A lower bound on the ¹S energy of Ba⁵⁰⁺ from three moments of the distance between electrons

In Ba⁵⁰⁺, N = 6 electrons move around a fixed nucleus of charge Z = 56. In atomic units their nonrelativistic Hamiltonian is H = Σ h_i + Σ 1/r_ij, with h = −½∇² − Z/r and the second sum over the 15 pairs. We bound E, the lowest energy with total spin S = 0, orbital angular momentum L = 0 and even parity, in the continuum and not just in a basis set. H conserves those and the z components of S and L, so we fix them all. States and levels of H always mean those of this sector. Working is shown rounded, but the final bounds have been verified in interval arithmetic from the exact integrals. Bounds on E are rounded outwards, and the windows between them come from the printed numbers. Some other working uses unrounded values, so its last digits may not match, and a number printed as zero may only be small.

Shells and pairs
The levels of h are −Z²/2n², which is −1568 for the K shell (1s) and −392 for the L shell (2s and 2p). Call everything orthogonal to them external, or X. There h ≥ −Z²/18 = −174.2. The lowest occupation of the shells is K²L⁴, with a one-electron energy of −(3/2)Z² = −4704. It has two ¹S terms, from the configurations A = 1s² 2s² 2p² and B = 1s² 2p⁴.

The mean of any function of r₁₂ in a pair state is a combination of the direct and exchange radial integrals F^k and G^k of its k-th Legendre component. For Z = 1 these are:
integral | r₁₂ | 1/r₁₂ | 1/r₁₂²
F⁰(1s,1s) | 35/16 | 5/8 | 2/3
F⁰(1s,2s) | 1007/162 | 17/81 | 0.09007
G⁰(1s,2s) | −896/19683 | 16/729 | 512/10935
F⁰(1s,2p) | 2549/486 | 59/243 | 0.08833
G¹(1s,2p) | −896/2187 | 112/2187 | 256/3645
F⁰(2s,2s) | 2167/256 | 77/512 | 4/105
F⁰(2s,2p) | 2001/256 | 83/512 | 17/420
G¹(2s,2p) | −837/256 | 45/512 | 3/56
F⁰(2p,2p) | 1815/256 | 93/512 | 11/210
F²(2p,2p) | −165/256 | 45/512 | 2/21

They scale as 1/Z, Z and Z². Here are the pair states at Z = 56, with the mean number of pairs that the ¹S terms have in each.
pair | number in A | number in B | integrals | ⟨r₁₂⟩ | ⟨1/r₁₂⟩ | ⟨1/r₁₂²⟩
1s² ¹S | 1 | 1 | F⁰ | 0.03906 | 35.00 | 2091
1s2s ¹S | 1 | 0 | F⁰ + G⁰ | 0.1102 | 12.98 | 429.3
1s2s ³S | 3 | 0 | F⁰ − G⁰ | 0.1118 | 10.52 | 135.6
1s2p ¹P° | 1 | 2 | F⁰ + (1/3)G¹ | 0.09122 | 14.55 | 350.4
1s2p ³P° | 3 | 6 | F⁰ − (1/3)G¹ | 0.09610 | 12.64 | 203.6
2s² ¹S | 1 | 0 | F⁰ | 0.1512 | 8.422 | 119.5
2s2p ¹P° | 1 | 0 | F⁰ + (1/3)G¹ | 0.1201 | 10.72 | 182.9
2s2p ³P° | 3 | 0 | F⁰ − (1/3)G¹ | 0.1590 | 7.438 | 70.93
2p² ¹S | 1 | 4/3 | F⁰ + (2/5)F² | 0.1220 | 12.14 | 283.7
2p² ³P | 0 | 3 | F⁰ − (1/5)F² | 0.1289 | 9.188 | 104.5
2p² ¹D | 0 | 5/3 | F⁰ + (1/25)F² | 0.1261 | 10.37 | 176.2
The pairs 2s² ¹S and 2p² ¹S have the same symmetry. The element between them, −G¹(2s,2p)/√3, is 0.03371 for r₁₂, −2.842 for 1/r₁₂ and −96.99 for 1/r₁₂². That is all that connects A and B, with a factor 2√3/3.

The upper bound
Summed over the pairs, the repulsion is 35.00 + 12.98 + 3·10.52 + 14.55 + 3·12.64 + 8.422 + 10.72 + 3·7.438 + 12.14 = 185.6 in A, likewise 201.0 in B, and −3.3 between them. The lower eigenvalue of that matrix is 185.0, so the hydrogenic state has the energy −4519.0. With Z − q in place of Z in its orbitals, it has −(3/2)(Z² − q²) + 3.303(Z − q). That is least at q = 1.10, and gives E ≤ −4520.8. Hydrogenic orbitals with the separate charges 55.7 for 1s, 54.4 for 2s and 53.4 for 2p, made orthogonal in order of n, give E ≤ −4521.3 from A alone.

A first lower bound
Bazley's inequality says that 1/r₁₂ ≥ Π(Π r₁₂ Π)⁻¹Π for any projector Π on pair states. For each pair we may choose Π according to where the other electrons are, since that commutes with everything that acts on the pair. Take Π to project on the KK, KL or LL pair states, whichever makes the number of K electrons 2. The resulting Hamiltonian conserves the occupation of the shells. With two K electrons, each pair within the K and L shells keeps a repulsion of 1/⟨r₁₂⟩. The exception is 2s² ¹S with 2p² ¹S, whose 2 × 2 matrix has to be inverted. That gives them 7.050 and 8.735, with −1.948 between them. All other pairs keep nothing.

In K²L⁴ the repulsion kept is 25.60 + 9.075 + 3·8.943 + 10.96 + 3·10.41 + 7.050 + 8.325 + 3·6.288 + 8.735 = 146.7 in A, likewise 158.1 in B, and −2.2 between them. The lower eigenvalue of that matrix is 146.2, which gives an energy of −4557.8. In K²L³X, the K and L electrons must have spin 1/2. Of such terms, 1s² 2s² 2p with 1s² 2p³ ²P° keeps the least repulsion, 25.60 + 9.075 + 3·8.943 + (1/2)·10.96 + (3/2)·10.41 + 7.050 + (1/2)·8.325 + (3/2)·6.288 = 103.2 in 1s² 2s² 2p, likewise 112.9 in 1s² 2p³, and −1.6 between them. The lower eigenvalue of that matrix is 103.0. In the same way, each other occupation that occurs in the sector has a floor under its energy.
occupation | one-electron energy ≥ | lowest term | repulsion kept | floor
K²L³X | −4486.2 | 1s² 2s² 2p with 1s² 2p³ ²P° | 103.0 | −4383.2
K²L²X² | −4268.4 | 1s² 2s² with 1s² 2p² ¹S | 68.1 | −4200.3
KL⁵ | −3528.0 | – | 0 | −3528.0
KL⁴X | −3310.2 | – | 0 | −3310.2
KL³X² | −3092.4 | – | 0 | −3092.4
L⁶ | −2352.0 | – | 0 | −2352.0
L⁵X | −2134.2 | – | 0 | −2134.2
L⁴X² | −1916.4 | – | 0 | −1916.4
Of the remaining occupations that symmetry doesn't rule out, K²LX³ has the lowest floor, −4007.1.
Every floor is higher, so E ≥ −4557.8.

Spending the spare energy
The other occupations have energy to spare, and we can trade it for more repulsion in the lowest one. Write V = 1/r₁₂, W = Π(Π r₁₂ Π)⁻¹Π and Q = 1 − Π. Bazley's inequality loses Δ = ΠVΠ − W. For any operator Y, expanding (1 − r₁₂Y)†V(1 − r₁₂Y) ≥ 0 gives V ≥ Y + Y† − Y†r₁₂Y. With Y = (1 − τ)W + τVΠ, that is V ≥ ΠVΠ − (1 − τ)²Δ + τ(QVΠ + ΠVQ). The last term takes the pair out of Π, and we remove it by completing a square with any κ > 0:
V ≥ ΠVΠ − (1 − τ)²Δ − τ²σ²/κ − κQ, where σ² = ΠV²Π − (ΠVΠ)².
The best τ is Δκ/(Δκ + σ²), which recovers τΔ. In return, a pair that is outside Π now attracts with strength κ. We use this only where the other electrons' shells are those of K²L⁴ less a pair in Π, with its own κ and τ for KK, KL and LL pairs, and keep Bazley's inequality elsewhere.

For example, 1s2p ³P° has Δ = 12.64 − 1/0.09610 = 2.23 and σ² = 203.6 − 12.64² = 43.8. For small κ a class of pairs recovers about κΔ²/σ². Summed over the pairs:
pairs | Δ | σ² | Δ²/σ² in A
KK | 9.40 | 866 | 0.10
KL | 18.9 in A, 20.6 in B | 605 in A, 540 in B | 0.59
LL | 10.6 in A, 12.9 in B, −1.03 between | 284 in A, 346 in B, −44.5 between | 0.40

Each other occupation pays for every pair whose removal leaves the same shells as removing a pair from K²L⁴. Its spare energy, the height of its floor above −4557.8, has to cover both that payment and the gain in the bound.
occupation | spare energy | payment
K²L³X | 174.5 | 2κ_KL + 3κ_LL
K²L²X² | 357.4 | κ_LL
KL⁵ | 1030 | 5κ_KK + 10κ_KL
KL⁴X | 1248 | κ_KK + 4κ_KL
KL³X² | 1465 | κ_KL
L⁶ | 2206 | 15κ_KK
L⁵X | 2424 | 5κ_KK
L⁴X² | 2641 | κ_KK

The occupation with the least to spare for each payment is K²L³X. A unit of its spare energy buys at first 0.59/2 = 0.30 from KL pairs or 0.40/3 = 0.13 from LL pairs. It pays nothing for KK pairs, so only the other occupations limit κ_KK. We optimize the prices in several forms, to two digits, and note which occupation has the least left over.
form | κ_KK | κ_KL | κ_LL | least left over | gain
all equal | 31 | 31 | 31 | K²L³X | 17.4
only KK pairs | 140 | 0 | 0 | L⁶ | 5.7
only KK and KL pairs | 72 | 65 | 0 | KL⁵ | 16.9
only KK and LL pairs | 140 | 0 | 53 | K²L³X | 12.6
all free | 110 | 42 | 23 | K²L³X | 20.8

The proof
KK pairs: σ²/κ is 866/110 = 7.87, so take τ = 0.54 ≈ 9.40/(9.40 + 7.87). The loss is 0.46²·9.40 + 0.54²·7.87 = 4.28.
KL pairs: σ²/κ is 605/42 = 14.4, so take τ = 0.57 ≈ 18.9/(18.9 + 14.4). The loss is 0.43²·18.9 + 0.57²·14.4 = 8.19 in A, 7.98 in B.
LL pairs: σ²/κ is 284/23 = 12.3, so take τ = 0.46 ≈ 10.6/(10.6 + 12.3). The loss is 0.54²·10.6 + 0.46²·12.3 = 5.71 in A, 6.94 in B, −0.711 between.
So K²L⁴ keeps a repulsion of 167.4 in A, 181.8 in B and −2.6 between them, with the lower eigenvalue 167.0, for an energy of −4537.0. After paying, the lowest other floors are −4383.2 − 2·42 − 3·23 = −4536.2 for K²L³X, −3528.0 − 5·110 − 10·42 = −4498.0 for KL⁵ and −4200.3 − 23 = −4223.3 for K²L²X².

Result
−4537.0 ≤ E ≤ −4521.3. The window of 15.7 is 8.5% of the hydrogenic state's repulsion, where Bazley's inequality alone left 36.5.